Classical Heisenberg spins on the rectangular lattice, with J₁, J₂, J₅, J₆ and J₇

The infinite rectangular lattice consists of the integer points (x, y), with metric R² = x² + 2y². Each site has a classical unit vector S in three dimensions, and H = Σ J Sᵢ·Sⱼ, counting each pair once, with couplings labelled by symmetry class.

class | R² | example | pairs per site
1 | 1 | (0,0) to (1,0) | 1
2 | 2 | (0,0) to (0,1) | 1
5 | 6 | (0,0) to (2,1) | 2
6 | 8 | (0,0) to (0,2) | 1
7 | 9 | (0,0) to (1,2) | 2

Bound the ground-state energy per site, E₀, for (J₁, J₂, J₅, J₆, J₇) = (6, 2, −1, −1, −1), (8, 1, −7, −5, −6), (−5, 2, 1, 1, 1) and (4, 3, −1, −4, −2).

Upper bounds given as decimals are rounded up. Gaps come from the printed bounds.

The Luttinger–Tisza method relaxes |S| = 1 on every site to ⟨|S|²⟩ = 1 on average. The energy is then a quadratic form in Fourier modes, so E₀ ≥ min λ(k), where λ is Λ = ½ Σ J e^(ik·r), summed over the separations r. Here k·r = ux + vy.
Λ = J₁ cos u + J₂ cos v + 2J₅ cos 2u cos v + J₆ cos 2v + 2J₇ cos u cos 2v

Symmetric points of the zone give:
k₁ = (0°, 0°): J₁ + J₂ + 2J₅ + J₆ + 2J₇
k₂ = (180°, 0°): J₂ + 2J₅ + J₆ − J₁ − 2J₇
k₃ = (0°, 180°): J₁ − J₂ − 2J₅ + J₆ + 2J₇
k₄ = (180°, 180°): J₆ − J₁ − J₂ − 2J₅ − 2J₇

For (6, 2, −1, −1, −1), in terms of each class's mean C = ⟨Sᵢ·Sⱼ⟩, the energy per site is E = 6C₁ + 2C₂ − 2C₅ − C₆ − 2C₇ ≥ −13. A squared sum of the spins a, b, c, … of a cluster is never negative, and averaging it over the cluster's symmetry images constrains these means. Brackets give the classes of its pairs.
On the rectangle a (0,0), b (1,0), c (0,2), d (1,2) [ab, cd in class 1; ac, bd in 6; ad, bc in 7], ⟨|c + d − a − b|²⟩ = 4 + 4C₁ − 4C₆ − 4C₇, so L₁ = 1 + C₁ − C₆ − C₇ ≥ 0.
On the 4-site cluster a (−1,−1), b (0,0), c (1,0), d (0,1) [bc in 1; bd in 2; ab, cd in a further class 3, with R² = 3; ac in 5; ad in 7], ⟨|2b + 2c + d − a|²⟩ = 10 + 8C₁ + 4C₂ − 4C₅ − 2C₇, so L₂ = 5 + 4C₁ + 2C₂ − 2C₅ − C₇ ≥ 0. So E + 7 = L₁ + L₂ + (1 + C₁) ≥ 0.
In floating point, λ = 3, −5, 3, −5 at the symmetric points. A numerical search suggests the line k = (2q, q). Along it, with t = cos q, λ = −16t⁵ − 8t⁴ + 16t³ + 18t² − 7, which is least at t = 0. The least found is −7, at k = (180°, 90°).
Coplanar spins at azimuth k·r on the site at r, with k = (180°, 90°), all at polar angle 90° (as whenever none is given), have C = (−1, 0, 0, −1, 1) and E = −7. So E₀ = −7. Relative to the size of the upper bound, the gaps were 86% (bonds) and 0 (squares). The lower bound used only ⟨|S|²⟩ = 1, so it holds for every mode. The uniform mode has eigenvalue 3, so at magnetization M, E ≥ −7 + 10M², and a field h ≥ 20, which adds −hM, saturates the spins.

For (8, 1, −7, −5, −6), E = 8C₁ + C₂ − 14C₅ − 5C₆ − 12C₇ ≥ −40.
On (0,0), (2,1), (0,2) [ab, bc in 5; ac in 6], ⟨|2b − a − c|²⟩ = 6 − 8C₅ + 2C₆, so L₃ = 3 − 4C₅ + C₆ ≥ 0.
On a (0,0), b (1,0), c (−1,1), d (0,1), e (0,2), f (1,2) [ab, cd, ef in 1; ad, de in 2; ac, bd, ce, df in 3; bc, cf in 5; ae, bf in 6; af, be in 7], ⟨|a − 3b + 3c + d + e − 3f|²⟩ = 30 − 6C₁ + 4C₂ − 36C₅ + 20C₆ − 12C₇, so L₄ = 15 − 3C₁ + 2C₂ − 18C₅ + 10C₆ − 6C₇ ≥ 0.
On a (−1,0), b (0,0), c (1,0), d (0,1), e (0,2) [ab, bc in 1; bd, de in 2; ad, cd in 3; ac in a further class 4, with R² = 4; be in 6; ae, ce in 7], ⟨|b + d + 2e − 2a − 2c|²⟩ = 14 − 8C₁ + 6C₂ + 4C₆ − 16C₇ − 8C₃ + 8C₄, so 7 − 4C₁ + 3C₂ + 2C₆ − 8C₇ − 4C₃ + 4C₄ ≥ 0. On a (0,0), b (1,0), c (0,1), d (1,1), e (0,2), f (1,2) [ab, cd, ef in 1; ac, bd, ce, df in 2; ad, bc, cf, de in 3; ae, bf in 6; af, be in 7], ⟨|a − b + 2c − 2d + e − f|²⟩ = 12 − 12C₁ + 16C₂ + 4C₆ − 4C₇ − 16C₃, so 3 − 3C₁ + 4C₂ + C₆ − C₇ − 4C₃ ≥ 0. On a (0,0), b (1,0), c (0,1), d (2,1), e (0,2), f (1,2) [ab, ef in 1; ac, ce in 2; bc, bd, cf, df in 3; cd in 4; ad, de in 5; ae, bf in 6; af, be in 7], ⟨|2a − b + c − 3d + 2e − f|²⟩ = 20 − 8C₁ + 8C₂ − 24C₅ + 10C₆ − 8C₇ + 8C₃ − 6C₄, so 10 − 4C₁ + 4C₂ − 12C₅ + 5C₆ − 4C₇ + 4C₃ − 3C₄ ≥ 0. Adding these three with weights 3, 1 and 4 cancels C₃ and C₄ and leaves L₅ = 64 − 31C₁ + 29C₂ − 48C₅ + 27C₆ − 41C₇ ≥ 0. So E + 22 = (1099/117)L₁ + (47/117)L₃ + (44/117)L₄ + (1/117)L₅ + (610/117)(1 − C₅) ≥ 0.
Here λ = −22, −14, 4, 12 at the symmetric points. The least found is −22, at k₁.
Collinear spins with k = (0°, 0°) have C = (1, 1, 1, 1, 1) and E = −22. So E₀ = −22. The gaps were 82% (bonds) and 0 (squares).

For (−5, 2, 1, 1, 1), E = −5C₁ + 2C₂ + 2C₅ + C₆ + 2C₇ ≥ −12.
On the sites of L₁, ⟨|b + c − a − d|²⟩ = 4 − 4C₁ − 4C₆ + 4C₇, so L₆ = 1 − C₁ − C₆ + C₇ ≥ 0.
On the sites of L₄, ⟨|a + 2b + 4c − 2d + e + 2f|²⟩ = 30 − 8C₁ − 8C₂ + 32C₅ + 10C₆ + 8C₇, so L₇ = 15 − 4C₁ − 4C₂ + 16C₅ + 5C₆ + 4C₇ ≥ 0.
On the sites of L₄, ⟨|2a + b − 2c + 4d + 2e + f|²⟩ = 30 − 8C₁ + 32C₂ − 8C₅ + 10C₆ + 8C₇, so L₈ = 15 − 4C₁ + 16C₂ − 4C₅ + 5C₆ + 4C₇ ≥ 0. So E + 26/3 = (2/3)L₆ + (1/6)L₇ + (1/6)L₈ + 3(1 − C₁) ≥ 0.
Here λ = 2, 8, −6, 0 at the symmetric points. A numerical search suggests the line k = (0, q). Along it, with t = cos q, λ = 6t² + 4t − 8, which is least at t = −1/3, where it is −26/3. The least found is −26/3, at k = (0°, 109.5°).
Coplanar spins with k = (0°, 109.5°) have C = (1, −0.33381, −0.33381, −0.77715, −0.77715) and E ≤ −8.6666. So −26/3 ≤ E₀ ≤ −8.6666. The gaps were 38% (bonds) and 0.00077% (squares, at the level of rounding).

For (4, 3, −1, −4, −2), E = 4C₁ + 3C₂ − 2C₅ − 4C₆ − 4C₇ ≥ −17. Better, E + 9 = 4L₁ + 3(1 + C₂) + 2(1 − C₅) ≥ 0.
Here λ = −3, −3, −5, −5 at the symmetric points. A numerical search suggests the line k = (q, 2q). Along it, with t = cos q, λ = −32t⁵ − 40t⁴ + 32t³ + 46t² − 9, which is least at t = 0. The least found is −9, at k = (90°, 180°).
Coplanar spins with k = (90°, 180°) have C = (0, −1, 1, 1, 0) and E = −9. So E₀ = −9. The gaps were 89% (bonds) and 0 (squares).